Freezing one spin at a time: a lower bound for a C₈H₆ hydrocarbon with one triangle and one heptagon in the Hubbard model

The molecule is C₈H₆, with the SMILES C1=CC=C2C=C2C=C1. Its eight carbons, numbered in that order, have one π orbital each, and the nine bonds are 1–2–…–8, 1–8 and 4–6. The Hamiltonian is H = −t Σ hᵢⱼ + U Σ nᵢ↑nᵢ↓, where hᵢⱼ = Σσ (c†ᵢσ cⱼσ + h.c.) hops along a bond. Here t = 1 and U = 3, so energies are in units of t.

We bound E₀, the lowest energy of this finite lattice model with eight π electrons, from below using only 8×8 matrices.

Bounds are rounded outwards (lower ones down, upper ones up), unless marked “about”. Gaps and percentages come from the printed numbers.

The Hückel levels are −2.401, −1.586, −1.247, 0, 0.445, 1.133, 1.802 and 1.854, so eight free electrons close a shell below a gap of 0.445. Minimizing the one-body part and the interaction separately gives about −10.47. From above, the best determinant found, which breaks spin symmetry with |n↑ − n↓| up to 0.64, gives −4.896 and a Lanczos vector of spin 0 over 4900 determinants gives E₀ ≤ −5.639, a correlation energy of 0.743.

Every multiplet has a state with four electrons of each spin. Write H = H↑ + H↓, where H↑ has the up spins' one-body terms and half of the interaction. The down electrons don't move in H↑ (a Falicov–Kimball model), so its minimum is found by freezing them on four atoms, raising those by 1.5, and filling the lowest four levels. H↓ has the same minimum. There are 70 patterns, in 38 symmetry classes, and all were bounded in interval arithmetic in <0.01 s. These are the lowest eight and the highest two. A bond is cut if just one of its ends holds a frozen electron.

frozen on | equivalent patterns | bonds cut | moving electrons there | energy ≥
{2, 4, 6, 8} | 1 | 8 | 0.95 | −3.3454
{2, 4, 5, 8} | 2 | 7 | 0.99 | −3.2283
{2, 4, 6, 7} | 2 | 6 | 1.07 | −3.0823
{2, 4, 5, 7} | 2 | 7 | 0.97 | −3.0807
{1, 2, 4, 6} | 2 | 6 | 1.09 | −3.0575
{1, 3, 5, 6} | 2 | 7 | 0.90 | −3.0429
{2, 4, 5, 6} | 2 | 4 | 1.29 | −3.0353
{1, 3, 5, 7} | 1 | 8 | 0.86 | −3.0335
{1, 2, 3, 8} | 2 | 2 | 1.46 | −2.5287
{1, 2, 3, 7} | 2 | 4 | 1.26 | −2.5034

With {2, 4, 6, 8} frozen, the filled levels are −1.631, −0.963, −0.752 and 0, and the next is 1.808. No pattern cuts more than its eight bonds. Before rounding, the filled levels add up to the table's first energy, so E₀ ≥ 2×(−3.3454) = −6.6908. That closes 78% of the distance from −10.47 to the upper bound and leaves 142% of the correlation energy.

Nothing yet makes the frozen and the moving electrons share one density, as the two spins do at Sᶻ = 0 in any multiplet. Adding Σ wᵢ(nᵢ↑ − nᵢ↓) to H↑ and subtracting it from H↓ leaves H unchanged, and keeps the halves mirror images. A moving electron now pays wᵢ and a frozen one −wᵢ. The table gives mean densities per spin and atom for the pattern above, each rounded on its own, and tuned values of w, with w₁ = 0.

equivalent atoms | frozen | moving | trial state | w
1 | 0 | 0.78 | 0.50 | 0
2, 8 | 1 | 0.22 | 0.51 | −0.04
3, 7 | 0 | 0.79 | 0.51 | 0
4, 6 | 1 | 0.25 | 0.50 | −0.24
5 | 0 | 0.69 | 0.46 | −0.35

lowest patterns now | bonds cut | filled levels' sum ≥ | Σw over the pattern | energy ≥
{1, 3, 4, 7} | 7 | −3.4162 | −0.24 | −3.1762
{1, 3, 5, 7} | 8 | −3.5226 | −0.35 | −3.1726
{2, 4, 6, 8} | 8 | −3.7313 | −0.56 | −3.1713
{2, 3, 6, 8} | 7 | −3.4857 | −0.32 | −3.1657
{1, 2, 4, 7} | 7 | −3.4230 | −0.28 | −3.1430
{2, 3, 7, 8} | 4 | −3.2147 | −0.08 | −3.1347

So E₀ ≥ 2×(−3.1762) = −6.3524, and the gap shrinks by 32%, to 96% of the correlation energy. For other U and electron numbers N the same steps give:

U | N | a lowest pattern at w = 0 | bonds cut | E₀ ≥ | with tuned w | E₀ ≤ (determinant)
−4 | 8 | {1, 3, 5, 7} | 8 | −21.832 | −21.530 | −20.069
0.5 | 8 | {2, 4, 6, 8} | 8 | −9.697 | −9.477 | −9.426
2 | 8 | {2, 4, 6, 8} | 8 | −7.733 | −7.351 | −6.380
4 | 8 | {2, 4, 6, 8} | 8 | −5.832 | −5.546 | −3.836
8 | 8 | {2, 4, 6, 8} | 8 | −3.663 | −3.520 | −1.982
16 | 8 | {2, 4, 6, 8} | 8 | −1.981 | −1.940 | −0.997
3 | 6 | {1, 3, 5} | 6 | −8.232 | −8.030 | −7.063
3 | 10 | {1, 2, 4, 5, 6} | 4 | −1.824 | −1.397 | −0.185